A correlation in the Ising antiferromagnet in a field on the bilayer square lattice

The infinite bilayer square lattice has sites A and B in each cell (x,y). The bonds are A–A(1,0), A–A(0,1), A–B, B–B(1,0), B–B(0,1) and their translates, where a bare letter means cell 0. Each site has a spin + or −, and δᵢⱼ is 1 for equal spins and 0 otherwise, while uᵢ is 1 for + and 0 for −. The Boltzmann weight has a factor (2/3)^δᵢⱼ for each bond and (5/3)^uᵢ for each site. Up to a shift of the energy's zero, that is H = −ΣJσᵢσⱼ − hΣσᵢ with βJ = −0.203 and βh = 0.255. Bound ⟨δᵢⱼ⟩ on sites A and B, averaged over the lattice's symmetries, in any periodic Gibbs state.

Bounds are rounded outwards (lower ones down, upper ones up), and the gaps between them come from the printed numbers.

Averaging over lattice symmetries keeps a state Gibbs. In a Gibbs state any finite set of free sites has Boltzmann probabilities given its boundary (the Dobrushin–Lanford–Ruelle equations), but the boundary's distribution is unknown. So any quantity's average lies between its least and greatest conditional mean, and terms that average to zero by symmetry may be added to it first. The tables give these conditional means, with one boundary state for each distinct row of means, and in each ⟨X⟩ is the wanted average.

Let site 0 = A be free, with the boundary 1 = A(1,0), 2 = A(−1,0), 3 = A(0,1), 4 = A(0,−1), 5 = B. Take X = δ₀₅, Y = u₀, V = (u₁ + u₂ + u₃ + u₄ + u₅)/5 and W = u₅. By symmetry ⟨Y⟩ = ⟨V⟩ and ⟨Y⟩ = ⟨W⟩.
boundary | odds +:− | X | Y | V | W | X − (4/5)(Y − V) + (6/7)(Y − W) | X − (2/7)(Y − V) − (2/7)(Y − W)
+++++ | 160:729 | 160/889 | 160/889 | 1 | 1 | 0.133 | 0.649
++++− | 40:81 | 81/121 | 40/121 | 4/5 | 0 | 1.328 | 39/55
+++−+ | 40:81 | 40/121 | 40/121 | 4/5 | 1 | 0.132 | 0.656
+++−− | 10:9 | 9/19 | 10/19 | 3/5 | 0 | 0.984 | 0.344
++−−+ | 10:9 | 10/19 | 10/19 | 3/5 | 1 | 0.179 | 0.683
++−−− | 5:2 | 2/7 | 5/7 | 2/5 | 0 | 0.647 | −0.008
+−−−+ | 5:2 | 5/7 | 5/7 | 2/5 | 1 | 0.218 | 0.706
+−−−− | 45:8 | 8/53 | 45/53 | 1/5 | 0 | 0.359 | −0.277
−−−−+ | 45:8 | 45/53 | 45/53 | 1/5 | 1 | 0.200 | 0.707
−−−−− | 405:32 | 32/437 | 405/437 | 0 | 0 | 386/3059 | −0.456
X − (4/5)(Y − V) + (6/7)(Y − W) is least at −−−−−, so ⟨X⟩ ≥ 386/3059. X − (2/7)(Y − V) − (2/7)(Y − W) is greatest at ++++−, so ⟨X⟩ ≤ 39/55.

Let sites 0 = A and 1 = B be free, with the boundary 2 = A(1,0), 3 = A(−1,0), 4 = A(0,1), 5 = A(0,−1), 6 = B(1,0), 7 = B(−1,0), 8 = B(0,1), 9 = B(0,−1). Take X = δ₀₁, Y = (δ₂₆ + δ₃₇ + δ₄₈ + δ₅₉)/4, V = (u₀ + u₁)/2 and W = (u₂ + u₃ + u₄ + u₅ + u₆ + u₇ + u₈ + u₉)/8. By symmetry ⟨X⟩ = ⟨Y⟩ and ⟨V⟩ = ⟨W⟩.
boundary | odds ++:+−:−+:−− | X | Y | V | W | X + (1/4)(X − Y) − (1/15)(V − W) | X + (4/15)(X − Y) − (1/6)(V − W)
++++++++ | 6400:29160:29160:59049 | 0.529 | 1 | 0.287 | 1 | 0.459 | 0.522
+++++++− | 1600:3240:7290:6561 | 0.4366 | 3/4 | 0.3673 | 7/8 | 0.392 | 0.438
++++++−− | 800:720:3645:1458 | 0.3409 | 1/2 | 0.4503 | 3/4 | 0.321 | 0.348
+++++−−− | 800:320:3645:648 | 0.2675 | 1/4 | 0.5140 | 5/8 | 0.279 | 0.291
++++−−−− | 7200:1280:32805:2592 | 0.22317 | 0 | 0.55251 | 1/2 | 0.27546 | 0.274
+++−+++− | 400:810:810:729 | 0.4107 | 1 | 0.4402 | 3/4 | 0.284 | 0.305
+++−++−+ | 400:810:810:729 | 0.411 | 1/2 | 0.440 | 3/4 | 0.409 | 0.439
+++−++−− | 200:180:405:162 | 362/947 | 3/4 | 0.520 | 5/8 | 0.297 | 0.302
+++−+−−+ | 200:180:405:162 | 362/947 | 1/4 | 0.520 | 5/8 | 0.422 | 0.435
+++−+−−− | 200:80:405:72 | 272/757 | 1/2 | 0.5845 | 1/2 | 0.319 | 0.308
+++−−−−+ | 200:80:405:72 | 272/757 | 0 | 0.5845 | 1/2 | 0.444 | 0.441
+++−−−−− | 1800:320:3645:288 | 0.345 | 1/4 | 0.625 | 3/8 | 0.352 | 0.329
++−−++−− | 50:45:45:18 | 34/79 | 1 | 95/158 | 1/2 | 0.281 | 0.262
++−−+−+− | 50:45:45:18 | 34/79 | 1/2 | 95/158 | 1/2 | 0.406 | 0.395
++−−+−−− | 50:20:45:8 | 58/123 | 3/4 | 55/82 | 3/8 | 0.382 | 0.348
++−−−−++ | 50:45:45:18 | 34/79 | 0 | 95/158 | 1/2 | 0.531 | 626/1185
++−−−−+− | 50:20:45:8 | 58/123 | 1/4 | 55/82 | 3/8 | 0.507 | 0.481
++−−−−−− | 450:80:405:32 | 482/967 | 1/2 | 0.716 | 1/4 | 0.467 | 0.420
+−−−+−−− | 225:90:90:16 | 241/421 | 1 | 315/421 | 1/4 | 0.432 | 0.375
+−−−−+−− | 225:90:90:16 | 241/421 | 1/2 | 315/421 | 1/4 | 0.557 | 0.509
+−−−−−−− | 2025:360:810:64 | 0.641 | 3/4 | 0.801 | 1/8 | 0.569 | 0.499
−−−−−−−− | 18225:3240:3240:256 | 0.7404 | 1 | 0.8599 | 0 | 0.618 | 0.528
X + (1/4)(X − Y) − (1/15)(V − W) is least at ++++−−−−, so ⟨X⟩ ≥ 0.2754. X + (4/15)(X − Y) − (1/6)(V − W) is greatest at ++−−−−++, so ⟨X⟩ ≤ 626/1185.

Using every such identity gives a linear program for the boundary states' probabilities. Each row below adds one set of free sites, which replaces any that it contains. Gaps are relative to |⟨δᵢⱼ⟩ − 1/2|, the distance from random states, which is 0.111 at the Monte Carlo estimate ⟨δᵢⱼ⟩ ≈ 0.389.
region added | unknowns | ⟨δᵢⱼ⟩ ≥ | ⟨δᵢⱼ⟩ ≤ | gap | time
each single site | 12 | 0.129 | 0.708 | 522% | 0.01 s
A, B | 34 | 0.277 | 0.527 | 225% | 0.02 s
A, A(0,1) | 122 | 0.301 | 0.490 | 170% | 0.05 s
A, B, A(0,1) | 576 | 0.337 | 0.430 | 84% | 0.7 s
A, A(1,0), A(0,1) | 1,120 | 0.337 | 0.430 | 84% | 3 s
A, B, A(1,0), A(0,1) | 1,056 | 0.337 | 0.429 | 83% | 3 s
A(1,−1), A, A(1,0), B(1,0), A(2,0), A(1,1) | 618 | 0.337 | 0.428 | 82% | 1 s

In row 4, the range is [0.231, 0.704] from one region and its own symmetries alone, [0.247, 0.574] with identities between single sites and [0.334, 0.436] with those between pairs. Using translations as the only lattice symmetry gives [0.325, 0.453]. The largest shifts, in total variation, that each neighbour alone can cause in a site's distribution sum to as much as 5×450/2299 ≈ 0.979, so Dobrushin's criterion proves the Gibbs state unique. With the weight (2/3)^(δᵢⱼ) changed to w^(δᵢⱼ), row 4 gives [0.010, 0.545] at w = 1/3, [0.103, 0.427] at w = 1/2, [0.448, 0.464] at w = 4/5 and [0.484, 0.488] at w = 7/8.